Bottom of the lowest band, from local energies, in a hexagonal lattice with plane group p6

A particle in the infinite continuum has H = −∇² + V, where

V = 0.3 C₁ − 0.3 C₂ − 0.2 C₃
C₁ = cos x + cos y + cos(x − y)
C₂ = cos(2x − y) + cos(x − 2y) + cos(x + y)
C₃ = cos(3x − y) + cos(2x − 3y) + cos(x + 2y)

The coordinates are the phases bᵢ·r of the cell's reciprocal basis, so ∇² = ∂x² + ∂x∂y + ∂y², with energies in units of ħ²b₁²/2m. Reciprocal vectors G = (h, j) have integer entries, and |G|² = h² + hj + j². Bound the least energy E₀, which is measured from V's mean.

Bounds are rounded outwards (lower ones down, upper ones up). Percentages come from the printed numbers.

Term by term V ≥ −(0.3×3 + 0.3×3 + 0.2×3) = −2.4, and subdividing the cell proves V ≥ v = −1.06. To improve on E₀ ≥ −1.06, write H = (∇ + ∇S)†·(∇ + ∇S) + ε, with S real and periodic. Here ε = V + ∇²S − |∇S|² is the local energy of exp(−S). The first term is nonnegative and annihilates exp(−S), so min ε ≤ E₀ ≤ max ε (Barta).

Build S from C₁, C₂ and C₃. Each symmetrized wave C below has −∇²C = tC, so its coefficient in ∇Cᵢ·∇Cⱼ is that in CᵢCⱼ times (tᵢ + tⱼ − t)/2.

wave | t | size at most
C₁ | 1 | 3
C₂ | 3 | 3
C₃ | 7 | 3
C₄ = cos 2x + cos 2y + cos(2x − 2y) | 4 | 3
C₅ = cos(3x − 2y) + cos(2x + y) + cos(x − 3y) | 7 | 3
C₆ = cos 3x + cos 3y + cos(3x − 3y) | 9 | 3
C₇ = cos(4x − 2y) + cos(2x − 4y) + cos(2x + 2y) | 12 | 3
C₈ = cos(4x − y) + cos(3x − 4y) + cos(x + 3y) | 13 | 3
C₉ = cos(4x − 3y) + cos(3x + y) + cos(x − 4y) | 13 | 3
C₁₀ = cos 4x + cos 4y + cos(4x − 4y) | 16 | 3
C₁₁ = cos(5x − 2y) + cos(3x − 5y) + cos(2x + 3y) | 19 | 3
C₁₂ = cos(5x − 4y) + cos(4x + y) + cos(x − 5y) | 21 | 3
C₁₃ = cos(6x − 2y) + cos(4x − 6y) + cos(2x + 4y) | 28 | 3

C₁² = 3/2 + C₁ + C₂ + (1/2) C₄, so |∇C₁|² = 3/2 + (1/2) C₁ − (1/2) C₂ − (1/2) C₄
C₁C₂ = C₁ + C₄ + (1/2) C₃ + (1/2) C₅, so ∇C₁·∇C₂ = (3/2) C₁ − (3/4) C₃ − (3/4) C₅
C₁C₃ = (1/2) C₂ + (1/2) C₄ + (1/2) C₅ + (1/2) C₆ + (1/2) C₇ + (1/2) C₈, so ∇C₁·∇C₃ = (5/4) C₂ + C₄ + (1/4) C₅ − (1/4) C₆ − C₇ − (5/4) C₈
C₂² = 3/2 + C₂ + C₆ + (1/2) C₇, so |∇C₂|² = 9/2 + (3/2) C₂ − (3/2) C₆ − (3/2) C₇
C₂C₃ = (1/2) C₁ + (1/2) C₄ + (1/2) C₅ + (1/2) C₉ + (1/2) C₁₀ + (1/2) C₁₁, so ∇C₂·∇C₃ = (9/4) C₁ + (3/2) C₄ + (3/4) C₅ − (3/4) C₉ − (3/2) C₁₀ − (9/4) C₁₁
C₃² = 3/2 + C₃ + C₁₂ + (1/2) C₁₃, so |∇C₃|² = 21/2 + (7/2) C₃ − (7/2) C₁₂ − (7/2) C₁₃

For S = s₁C₁ + s₂C₂ + s₃C₃, ε has mean −1.5 s₁² − 4.5 s₂² − 10.5 s₃², and its terms include C₁ times 0.3 − s₁ − 0.5 s₁² − 3 s₁s₂ − 4.5 s₂s₃, C₂ times −0.3 − 3 s₂ + 0.5 s₁² − 2.5 s₁s₃ − 1.5 s₂² and C₃ times −0.2 − 7 s₃ + 1.5 s₁s₂ − 3.5 s₃².

The coefficients 0.3, −0.1 and −1/35 would make ∇²S cancel V. Tuned for a term-by-term estimate, S = 0.31 C₁ − 0.078 C₂ − 0.034 C₃ gives
ε = −0.183666 + 0.002556 C₁ − 0.000726 C₂ − 0.002316 C₃ + 0.061174 C₄ − 0.034978 C₅ + 0.003856 C₆ − 0.011954 C₇ − 0.02635 C₈ + 0.003978 C₉ + 0.007956 C₁₀ + 0.011934 C₁₁ + 0.004046 C₁₂ + 0.004046 C₁₃.
The waves add up to at most 0.5277 in size, so E₀ ≥ −0.712.

Tuned for the true minimum, S = 0.27 C₁ − 0.072 C₂ − 0.029 C₃ gives
ε = −0.1415085 + 0.042474 C₁ − 0.035751 C₂ − 0.0291035 C₃ + 0.045846 C₄ − 0.028377 C₅ + 0.003861 C₆ − 0.007884 C₇ − 0.019575 C₈ + 0.003132 C₉ + 0.006264 C₁₀ + 0.009396 C₁₁ + 0.0029435 C₁₂ + 0.0029435 C₁₃.
At (π, π/2), ε ≈ −0.280, and subdivision proves −0.307 ≤ ε ≤ 0.06 everywhere.

Since min ε is concave in S, it can be maximized numerically, and then proved by subdivision. The listed waves join S in order of their terms' sizes in the last ε above. The shortfall is measured from the upper end of −0.187082 ≤ E₀ ≤ −0.187081, which Ritz's method and a Schur complement give in 453 fully symmetric functions (the ground state is positive, so it has that symmetry).

waves in S | rounded coefficients of C₁, C₂, C₃ | E₀ ≥ | relative shortfall | time
C₁, C₂ and C₃ | 0.27, −0.071, −0.029 | −0.306 | 64% | 20 ms
+ C₄, C₅ | 0.28, −0.073, −0.028 | −0.265 | 42% | 42 ms
+ C₇, C₈, C₁₁ | 0.31, −0.077, −0.034 | −0.217 | 16% | 0.1 s
+ C₆, C₉, C₁₀, C₁₂, C₁₃ | 0.30, −0.080, −0.033 | −0.198 | 5.8% | 0.1 s
+ 13 more from the previous row's ε | 0.31, −0.080, −0.033 | −0.18791 | 0.44% | 0.4 s

The dual of the first row minimizes the energy over densities subject only to the uncertainty relation ⟨−∇²⟩ ≥ (1/4) ⟨C₁⟩²/⟨3/2 + (1/2) C₁ − (1/2) C₂ − (1/2) C₄⟩ and those for other mixtures of C₁, C₂ and C₃. These means are uncertified:

mean of | relaxed density | ground state
C₁ | −0.91 | −0.72
C₂ | 0.79 | 0.46
C₃ | 0.050 | 0.016
−∇² | 0.21 | 0.17

Second-order perturbation theory gives −0.3²×(3/2)/1 − 0.3²×(3/2)/3 − 0.2²×(3/2)/7 ≈ −0.18857, which is provably too low, by about 0.80% of |E₀|.